Gap of a deformed AKLT model on a decorated cubic lattice

Put a spin 3 on each vertex of degree 6 of the cubic lattice (the hubs), and 3 spins 1 along each edge. Ω is the valence-bond state with one spin-½ singlet on each bond, and with its amplitudes multiplied by √2/2 for each spin 1 in the state Sᶻ = 0. H sums, over neighbouring pairs, the projector on their states that never occur in Ω, which is its unique ground state. Bound the gap Δ on all large tori.

All bounds and ranges are rounded outwards (lower limits down, upper ones up).

A star is a hub with ℓ sites on each leg. Its zero-energy states are labelled by a free spin ½ at the end of each leg. Their Gram matrix is the hub's symmetrizer, with each site multiplying its leg's σᶻ by −3/5 and σˣ, σʸ by −1/5. Normalized to mean 1, it has the eigenvalues
ℓ = 1: 0.6441 (×5), 0.6872 (×9), 0.7780 (×5), 1.425 (×10), 1.656 (×2), 3.195 (×2), and others in between
ℓ = 2: 0.8771 (×5), 0.8792 (×9), 0.8832 (×5), 1.198 (×10), 1.205 (×2), 1.699 (×2), and others in between

Neighbouring stars share 2ℓ − 3 sites. Let δ be the cosine of the least nonzero angle between their zero-energy spaces, which such Gram matrices determine. The projectors P on the stars' excited states obey {P,P′} ≥ −δ(P + P′), and other pairs commute. So ΣP has a gap of at least 1 − 6δ:
ℓ | shared sites b | (3/5)ᵇ, for comparison | δ ≤ | 1 − 6δ ≥ | seconds
2 | 1 | 0.600 | 0.599 | −2.594 | 19
3 | 3 | 0.216 | 0.215 | −0.29 | 18

Upper bound. Act on Ω with Σ(−1)ⁱuᵢOᵢ over the spins 1 of one edge, which by symmetry gives a state orthogonal to it. On that edge and its two hubs, Ω is an unknown mixture within 36 zero-energy states, so the trial energy lies between the extreme eigenvalues of a problem of that size:
O | u | trial energy
Sᶻ | 1, 1, 1 | 0.126 to 0.32
Sᶻ | 5, 1, 5 | 0.109 to 0.317
S⁺ | 1, 1, 1 | 0.547 to 0.715
S⁺ | 5, 2, 5 | 0.519 to 0.724

So Δ ≤ 0.317, and these stars overlap too little to prove a gap.